Ground state of 6 logarithmic charges on the interval (0, 1) beside 2 fixed charges

6 classical unit charges move on the interval (0, 1), with the pair energy −ln|x − x′|. Each also has the energy U(x) = −(3/2) ln|x| − (3/2) ln|x − 1|, from a charge 3/2 fixed at 0 and a charge 3/2 fixed at 1. Find the lowest energy E₀, and how close small clusters come to it from below.

Bounds are rounded outwards (lower ones down, upper ones up). Gaps come from the printed bounds.

With the order fixed, every term is convex, so the energy lies above its tangent plane and a stationary point is that sector's minimum. Following Stieltjes, let y = Π(x − x_i). The force on x_i from the other mobile charges is y″/(2y′), and must equal U′ = −(3/2)/x − (3/2)/(x − 1). So (x² − x)y″ + (6x − 3)y′ vanishes at all 6 zeros of y, and is a multiple of y. The leading power fixes the factor as 66.

The operator acts as x ↦ 6x − 3, x² ↦ 14x² − 8x, x³ ↦ 24x³ − 15x², x⁴ ↦ 36x⁴ − 24x³, x⁵ ↦ 50x⁵ − 35x⁴, x⁶ ↦ 66x⁶ − 48x⁵. Matching powers from the top, each coefficient is the one before times −3, −7/6, −4/7, −15/52, −2/15, −1/22, so y is proportional to the shifted Jacobi polynomial 286x⁶ − 858x⁵ + 1001x⁴ − 572x³ + 165x² − 22x + 1, with zeros at 0.09, 0.23, 0.406, 0.594, 0.77, 0.91.

The energy needs only symmetric functions. The discriminant Π(x_i − x_j)² is 2⁻⁴·11⁻⁵·13⁻⁷, while |y(0)| = 2⁻¹·11⁻¹·13⁻¹ and |y(1)| = 2⁻¹·11⁻¹·13⁻¹. So
E₀ = 5 ln 2 + 5.5 ln 11 + 6.5 ln 13,
which lies between 33.326330 and 33.326331.

Cluster bounds, for comparison. Averaging over all subsets of m charges, E is 30/(m(m − 1)) times the mean energy of a subset in the weaker field tU, with t = (m − 1)/5. The same equation gives a subset's minimum. The last column is the gap per pair, relative to the unit coupling.
m | t | polynomial | best positions | minimum | factor | lower bound | gap
2 | 1/5 | 22x² − 22x + 3 | 0.163, 0.837 | 1.58969 | 15 | 23.845 | 63%
3 | 2/5 | 18x³ − 27x² + 11x − 1 | 0.127, 0.5, 0.873 | 5.73642 | 5 | 28.682 | 31%
4 | 3/5 | 946x⁴ − 1892x³ + 1254x² − 308x + 21 | 0.109, 0.353, 0.647, 0.891 | 12.38637 | 5/2 | 30.965 | 16%
5 | 4/5 | 5782x⁵ − 14455x⁴ + 13230x³ − 5390x² + 935x − 51 | 0.098, 0.276, 0.5, 0.724, 0.902 | 21.57523 | 3/2 | 32.362 | 6.4%